Replacing the long-range repulsion in an 11-dot piece of the triangular lattice by a short-range lower bound

The dots, with one orbital each, lie on a triangular grid:

 1   2   3   4
   5   6   7
 8   9  10
      11

The 20 nearest-neighbour bonds are 1–2–3–4, 5–6–7, 8–9–10–11, 1–5, 2–5, 2–6, 3–6, 3–7, 4–7, 5–8, 5–9, 6–9, 6–10, 7–10 and 9–11. The Hamiltonian is H = −t Σ hᵢⱼ + U Σ nᵢ↑nᵢ↓ + Σ Vᵢⱼnᵢnⱼ, where hᵢⱼ = Σσ (c†ᵢσ cⱼσ + h.c.) hops along a bond. Here t = 1 and U = 4, so energies are in units of t. The last sum has each pair of dots once. At r spacings apart, Vᵢⱼ is 1.6/r rounded to 0.01.

E₀ is the lowest energy of this finite extended Hubbard model with three electrons. How much of the repulsion can a short-range model keep, while staying below it as an operator?

Bounds are rounded outwards (lower ones down, upper ones up), and the uniform repulsion W is rounded down. Errors come from the printed numbers.

Up to one-body terms the repulsion is ½Σᵢⱼ Vᵢⱼnᵢnⱼ, with Vᵢᵢ = U. Some of its rows are:
dot 1: 4.00, 1.60, 0.80, 0.53, 1.60, 0.92, 0.60, 0.92, 0.80, 0.60, 0.53
dot 2: 1.60, 4.00, 1.60, 0.80, 1.60, 1.60, 0.92, 0.80, 0.92, 0.80, 0.60
dot 3: 0.80, 1.60, 4.00, 1.60, 0.92, 1.60, 1.60, 0.60, 0.80, 0.92, 0.60
dot 4: 0.53, 0.80, 1.60, 4.00, 0.60, 0.92, 1.60, 0.46, 0.60, 0.80, 0.53
dot 5: 1.60, 1.60, 0.92, 0.60, 4.00, 1.60, 0.80, 1.60, 1.60, 0.92, 0.80
dot 6: 0.92, 1.60, 1.60, 0.92, 1.60, 4.00, 1.60, 0.92, 1.60, 1.60, 0.92

Put xᵢ = nᵢ − ρᵢ, with ρ = (0.13, 0.21, 0.34, 0.34, 0.37, 0.35, 0.34, 0.21, 0.37, 0.21, 0.13) rounded from the symmetry-averaged density of H's numerical ground state and adjusted so that Σxᵢ = 0; all eigenvalues below are on such neutral vectors. If V − W is positive semidefinite on them, dropping ½x·(V − W)x can only lower the energy. This is Onsager's argument, and it leaves the repulsion W and a one-body potential. The simpler model's ground state, tried in the full H, also gives an upper bound. A uniform on-site W can be as large as V's least eigenvalue, 1.792, whose charge pattern is (0.15, −0.13, −0.25, 0.19, −0.34, 0.70, −0.25, 0.23, −0.34, −0.13, 0.15). With W = 1.79, the dropped term's mean in H's numerical ground state is spread over V's eigenvectors as follows.

eigenvalue v | ⟨x²⟩ along it | ½(v − 1.79)⟨x²⟩
1.792 | 0.3192 | 0.0003
1.840 | 0.3038 | 0.008
1.986 | 0.2354 | 0.023
2.008 | 0.2783 | 0.030
2.278 | 0.2899 | 0.071
2.677 | 0.2347 | 0.104
3.098 | 0.1793 | 0.117
3.341 | 0.1928 | 0.150
4.945 | 0.1598 | 0.252
5.363 | 0.1114 | 0.199

A small semidefinite program then chooses, for each of two ranges, a W that is positive semidefinite on neutral vectors and makes that mean nearly least, and V − W ⪰ 0 is checked exactly after rounding. The table has one entry of each symmetry class where some W isn't 0.

dot or pair | V | W on-site | W up to one bond
1 | 4.00 | 2.32 | 2.97
2 | 4.00 | 1.89 | 2.80
3 | 4.00 | 1.78 | 2.87
4 | 4.00 | 2.25 | 3.17
5 | 4.00 | 1.84 | 2.89
6 | 4.00 | 1.55 | 2.76
8 | 4.00 | 2.17 | 2.75
1–2 | 1.60 | 0 | 0.59
1–5 | 1.60 | 0 | 0.68
2–3 | 1.60 | 0 | 0.55
2–5 | 1.60 | 0 | 0.63
2–6 | 1.60 | 0 | 0.50
3–4 | 1.60 | 0 | 0.73
3–6 | 1.60 | 0 | 0.50
3–7 | 1.60 | 0 | 0.63
5–6 | 1.60 | 0 | 0.54
5–8 | 1.60 | 0 | 0.65
5–9 | 1.60 | 0 | 0.63

Each interacting model's energy is certified by Cholesky factorization in every spin sector, in about 0.03 s. The best determinant found gives −6.549, which is 0.142 above the last row's upper bound. Errors are measured from that bound, as shares of this correlation energy.

W | largest eigenvalue of V − W | dropped term's mean in H's state | Σ⟨nᵢ↑nᵢ↓⟩ in the simpler model | E₀ ≥ | E₀ ≤ | lower bound's error
none (Hartree) | 5.36 | 3.017 | 0.19 | −10.003 | −6.073 | 2332%
uniform on-site | 3.57 | 0.954 | 0.13 | −7.700 | −6.628 | 711%
on-site | 3.38 | 0.813 | 0.13 | −7.551 | −6.639 | 606%
up to one bond | 1.13 | 0.214 | 0.11 | −6.910 | −6.686 | 154%
all of V | 0.00 | 0.000 | 0.11 | −6.692 | −6.691 | –

Cutting V off in the fluctuations x, while keeping the one-body potential, isn't safe. Taking U alone or U and the bonds' Vᵢⱼ as W leaves least eigenvalues of −2.21 and −2.18 in V − W, and gives energies of about −5.140 and −6.481, both above E₀.